A particle in a polyomino of 22 squares

A B C · ·
D E F G H
I J K L M
N O P Q R
S T U V ·

A to V are unit squares. Bound the lowest eigenvalue λ of the continuum −∇² in the lettered region, with ψ = 0 on its walls. Then bound the probabilities of some well-occupied squares.

Bounds, including those on probabilities, are rounded outwards (lower ones down, upper ones up). Gaps and the probabilities' ranges come from the printed bounds.

Enlarging the region lowers λ, so the enclosing 5×5 box gives λ ≥ π²(1/25 + 1/25) ≥ 0.7895. Rounding it into a disc of the same area 22 also lowers it (Faber–Krahn), so λ ≥ 2.4048²π/22 ≥ 0.8258. Along a wall-to-wall chord of length ℓ, the kinetic energy is at least π²/ℓ² per unit probability. Summed over the axis-parallel chords through a point, 1/ℓ² is 1/25 + 1/25 = 2/25 in D, E, F, I, J, K, N, O and P; 1/25 + 1/16 = 41/400 in G, L, Q, S, T and U; 1/16 + 1/16 = 1/8 in V; 1/25 + 1/9 = 34/225 in A, B, C, H, M and R. So λ ≥ 2π²/25 ≥ 0.7895.

The inscribed 4×4 rectangle DEFGIJKLNOPQSTUV gives λ ≤ π²/8 ≤ 1.234. A better trial state mixes the normalized ground states of three rectangles, each extended by zero: u₁ on DEFGIJKLNOPQSTUV (4×4, level 1.234), u₂ on ABCDEFIJKNOPSTU (3×5, level 1.492) and u₃ on DEFGHIJKLMNOPQR (5×3, level 1.492). Where they overlap, (∫uᵢuⱼ, ∫∇uᵢ·∇uⱼ) is (0.828, 0.839) for u₁u₂ and u₁u₃; (0.663, 0.525) for u₂u₃. These are rounded to the safe side, and ψ = 5u₁ + 3u₂ + 3u₃ has ∫ψ² ≥ 104.614 and ∫|∇ψ|² ≤ 117.496, so λ ≤ 1.124.

Hersch's method gives each shared edge its own number p, and adds p∫ψ² over that edge to the energy on one side and −p∫ψ² on the other, which changes nothing in total. Each square then separates into intervals with these Robin coefficients at their ends (∞ at walls), and λ is at least the lowest square's level. The table gives each interval's two coefficients and its ground state, with rounded constants and coordinates measured within the square, and adds up the exact levels, each rounded down.

square | x ends: ground state | y ends: ground state | level ≥
A | (∞, −0.79): sin(0.777x) | (−0.89, ∞): sin(0.568(1−y)) | 0.604 + 0.322 = 0.926
B | (0.79, 0.03): cos(0.810x − 0.77) | (−0.91, ∞): sin(0.515(1−y)) | 0.656 + 0.265 = 0.921
C | (−0.03, ∞): sin(1.55(1−x)) | (−1.45, ∞): sinh(1.22(1−y)) | 2.407 − 1.478 = 0.929
D | (∞, −0.8): sin(0.759x) | (−0.24, 0.89): cos(0.598y + 0.38) | 0.576 + 0.357 = 0.933
E | (0.8, 0): cos(0.791(1−x)) | (−0.29, 0.91): sin(0.542(1−y) + 0.54) | 0.625 + 0.294 = 0.919
F | (0, 0.69): cos(0.746x) | (−0.39, 1.45): sin(0.603(1−y) + 0.39) | 0.556 + 0.363 = 0.919
G | (−0.69, 0.95): sinh(0.604(1−x) + 0.75) | (−0.53, ∞): sin(1.13(1−y)) | −0.365 + 1.284 = 0.919
H | (−0.95, ∞): sin(0.385(1−x)) | (−0.72, ∞): sin(0.891(1−y)) | 0.148 + 0.794 = 0.942
I | (∞, −0.81): sin(0.741x) | (0.17, 0.24): cos(0.629y − 0.26) | 0.548 + 0.395 = 0.943
J | (0.81, −0.11): cos(0.702x − 0.86) | (0.16, 0.29): cos(0.656y − 0.24) | 0.492 + 0.429 = 0.921
K | (0.11, 0.34): cos(0.650x − 0.17) | (0.15, 0.39): cos(0.710y − 0.21) | 0.422 + 0.504 = 0.926
L | (−0.34, 0.97): sin(0.497(1−x) + 0.47) | (0.21, 0.53): cos(0.822y − 0.25) | 0.247 + 0.676 = 0.923
M | (−0.97, ∞): sin(0.299(1−x)) | (0.23, 0.72): cos(0.914y − 0.25) | 0.089 + 0.835 = 0.924
N | (∞, −0.83): sin(0.702x) | (0.84, −0.17): cos(0.655y − 0.91) | 0.492 + 0.428 = 0.920
O | (0.83, −0.13): cos(0.691x − 0.88) | (0.85, −0.16): cos(0.669y − 0.90) | 0.477 + 0.447 = 0.924
P | (0.13, 0.36): cos(0.678x − 0.19) | (0.85, −0.15): cos(0.679y − 0.90) | 0.459 + 0.461 = 0.920
Q | (−0.36, 1.33): sin(0.607(1−x) + 0.43) | (1.21, −0.21): sin(0.744y + 0.55) | 0.368 + 0.554 = 0.922
R | (−1.33, ∞): sinh(1.03(1−x)) | (∞, −0.23): sin(1.41y) | −1.058 + 1.985 = 0.927
S | (∞, −0.84): sin(0.682x) | (∞, −0.84): sin(0.682y) | 0.464 + 0.464 = 0.928
T | (0.84, −0.13): cos(0.695x − 0.88) | (∞, −0.85): sin(0.661y) | 0.482 + 0.436 = 0.918
U | (0.13, 0.4): cos(0.701x − 0.18) | (∞, −0.85): sin(0.661y) | 0.492 + 0.436 = 0.928
V | (−0.4, ∞): sin(1.26(1−x)) | (∞, −1.21): sinh(0.811y) | 1.598 − 0.658 = 0.940

Hence λ ≥ 0.918, set by T. Subdividing tightens this. Each row below uses the optimal p on its grid for the lower bound, and Rayleigh–Ritz with piecewise biquadratic functions for the upper one. Graded parts grow as 1:3:5:… from both ends.

parts per side | numbers p | functions | lower | upper | gap/upper | time
1 | 34 | 69 | 0.924 | 0.954 | 3.1% | 6 ms
2 equal | 156 | 313 | 0.935 | 0.951 | 1.7% | 10 ms
4 equal | 664 | 1329 | 0.9425 | 0.9494 | 0.73% | 40 ms
8 equal | 2736 | 5473 | 0.9459 | 0.9489 | 0.32% | 0.2 s
8 graded | 2736 | 5473 | 0.9470 | 0.9487 | 0.18% | 0.2 s
16 graded | 11104 | 22209 | 0.94811 | 0.94858 | 0.050% | 1.6 s

The certificate's 0.918 closes 75% of the gap between Faber–Krahn's 0.8258 and the upper bound 0.94858.

Add a potential ±v where the ground state has probability P. As a trial state it gives λ(±v) ≤ λ ± vP, so with λ ≤ 0.94858, Hersch's lower bounds on λ(+v) and λ(−v) confine P.

place | v | λ(+v) ≥ | λ(−v) ≥ | proved range of P | best trial state
K | 0.2 | 0.98006 | 0.91401 | 15.7% to 17.3% | 16.5%
J | 0.2 | 0.97386 | 0.92006 | 12.6% to 14.3% | 13.5%
P | 0.2 | 0.97177 | 0.92218 | 11.5% to 13.2% | 12.4%
O | 0.2 | 0.96673 | 0.92735 | 9.0% to 10.7% | 9.9%